Barta bounds for the 4dπ level of LiH³⁺ at R = 8

An electron in ℝ³ has H = −½Δ − 3/r_A − 1/r_B in atomic units, with A and B fixed 8 apart. With ξ = (r_A+r_B)/8 and η = (r_B−r_A)/8, 4dπ is ρe^(iφ)f(ξ)g(η), in cylindrical ρ and φ, where f has one node and g has one node. We enclose its energy E without any integral.

Bounds are rounded outwards (lower ones down, upper ones up). Gaps come from the printed bounds.

For E = −(1/32)p², 2r_Ar_B(H−E) acts on fg as the sum of
X = −(ξ²−1)∂² − 4ξ∂ + p²(ξ²−1) − 32ξ and Y = −(1−η²)∂² + 4η∂ + p²(1−η²) − 16η.
X's second eigenvalue α and Y's second β grow with p and cancel at 4dπ, so α + β ≥ 0 at some p proves E ≥ −(1/32)p². Barta's inequality, applied between the nodes, keeps them within the ranges of Xf/f and Yg/g for trial functions with the right numbers of nodes. These ratios have poles unless Xf and Yg vanish at the nodes.

From below, take p = 3.557, t = (ξ−1)/(ξ+1) in [0,1), and f = (ξ+1)^(2.499) e^(−3.557ξ)h(t). Then Xf/f has the term (7.114×4.499 − 32)ξ ≥ 0.005886, and the rest is −22.7759 − 8.7440t − [t(1−t)²h″ + (2 − 11.23t − 4.998t²)h′]/h. Put h = (t−0.1701)exp(∫v dt) with v = ℓ + (t−0.1701)(−0.038), where ℓ ≈ 0.2340 has the least degree that makes Xf vanish at 0.1701. That makes the rest
−11.4991 − 0.0566t + 0.2131t² − 0.1718t³ + 0.0212t⁴ − 0.0014t⁵,
whose turning and end values are −11.4991 at t = 0, −11.5034 at 0.16, −11.4876 at 0.78 and −11.4946 at 1. Adding the ξ term's 0.005886, α ≥ −11.498.
Put g = (η−0.731)exp(∫v dη) with v = ℓ + (η−0.731)(0.455 − 0.384η), where ℓ ≈ 3.1398 has the least degree that makes Yg vanish at 0.731. Then Yg/g = 12.6522 − 16η − 12.6522η² − (1−η²)(8.6159 + 3.3625η − 1.6146η² − 0.5650η³ + 0.1475η⁴) + 4η(2.8072 + 0.7357η − 0.384η²) − (−7.6803 − 7.0475η − 0.91η² + 0.768η³), the last bracket coming from differentiating the factor (η−0.731). That is
11.7167 − 1.0863η + 1.4311η² + 1.6235η³ − 1.7621η⁴ − 0.5650η⁵ + 0.1475η⁶,
whose turning and end values are 11.5610 at η = −1, 12.3555 at −0.60, 11.5479 at 0.30, 11.7284 at 0.78 and 11.5054 at 1. So β ≥ 11.505, α + β ≥ 0.007, and E ≥ −(1/32)(3.557)² ≥ −0.3954. Here and below, coefficients are shown rounded, but each step and value uses the exact ones.

From above, take p = 3.543, and f = (ξ+1)^(2.515) e^(−3.543ξ)h(t). Then Xf/f has the term (7.086×4.515 − 32)ξ ≤ −0.00671, and the rest is −22.8513 − 8.8402t − [t(1−t)²h″ + (2 − 11.142t − 5.03t²)h′]/h. Put h = (t−0.1713)exp(∫v dt) with v = ℓ + (t−0.1713)(−0.046), where ℓ ≈ 0.2390 has the least degree that makes Xf vanish at 0.1713. That makes the rest
−11.6696 − 0.0168t + 0.1197t² − 0.2018t³ + 0.0269t⁴ − 0.0021t⁵,
whose turning and end values are −11.6696 at t = 0, −11.6702 at 0.09, −11.6690 at 0.33 and −11.7437 at 1. Adding the ξ term's −0.00671, α ≤ −11.675.
Put g = (η−0.731)exp(∫v dη) with v = ℓ + (η−0.731)(0.313 − 0.149η), where ℓ ≈ 3.1398 has the least degree that makes Yg vanish at 0.731. Then Yg/g = 12.5528 − 16η − 12.5528η² − (1−η²)(8.8957 + 2.1584η − 0.6895η² − 0.1257η³ + 0.0222η⁴) + 4η(2.9110 + 0.4219η − 0.149η²) − (−7.9643 − 6.5775η − 0.626η² + 0.298η³)
= 11.6215 + 0.0630η − 0.6541η² + 1.3901η³ − 0.7117η⁴ − 0.1257η⁵ + 0.0222η⁶,
whose turning and end values are 8.9506 at η = −1, 11.6233 at 0.06, 11.6116 at 0.38, 11.6383 at 0.81 and 11.6054 at 1. So β ≤ 11.639, α + β ≤ −0.036, and E ≤ −(1/32)(3.543)² ≤ −0.39227.

At p = 3.557, α's floor −11.498 becomes −19.69 with the node 0.1701 at 0.1601, −13.21 with the node 0.1701 at 0.1801 and −11.512 without the coefficient −0.038. At p = 3.557, β's floor 11.505 becomes 6.78 with the node 0.731 at 0.681, 7.67 with the node 0.731 at 0.781, 8.41 without the coefficient 0.455 and 8.90 without the coefficient −0.384. Without (ξ+1)^(2.499), Xf/f would fall like −17.772ξ and give no bound.

Tuning p, the nodes and the polynomials in the two exponents, of the listed degrees in t and η, gives these bounds on E. It starts from a fit to the finite-difference results below. The slack is how far the floors lie under α and β at the true p.
degrees | lower | upper | gap/(−E) | slack under α, β | time
1, 1 | −0.464 | −0.387 | 20% | 0.02, 4 | 0.1 s
1, 2 | −0.404 | −0.390 | 3.6% | 0.02, 0.8 | 0.1 s
2, 3 | −0.3949 | −0.3928 | 0.53% | 0.002, 0.1 | 0.1 s
2, 4 | −0.39353 | −0.39313 | 0.10% | 0.002, 0.02 | 0.1 s
3, 5 | −0.393277 | −0.393229 | 0.012% | 9×10⁻⁶, 0.002 | 0.2 s
4, 7 | −0.3932482 | −0.3932423 | 0.0015% | 1×10⁻⁶, 0.0001 | 0.2 s
5, 9 | −0.39324664 | −0.39324622 | 0.00011% | <10⁻⁶, 2×10⁻⁵ | 0.3 s

Finite differences, uncertified, give E ≈ −0.393246 and α = −β ≈ −11.62, with f vanishing at t ≈ 0.171 and g vanishing at η ≈ 0.731.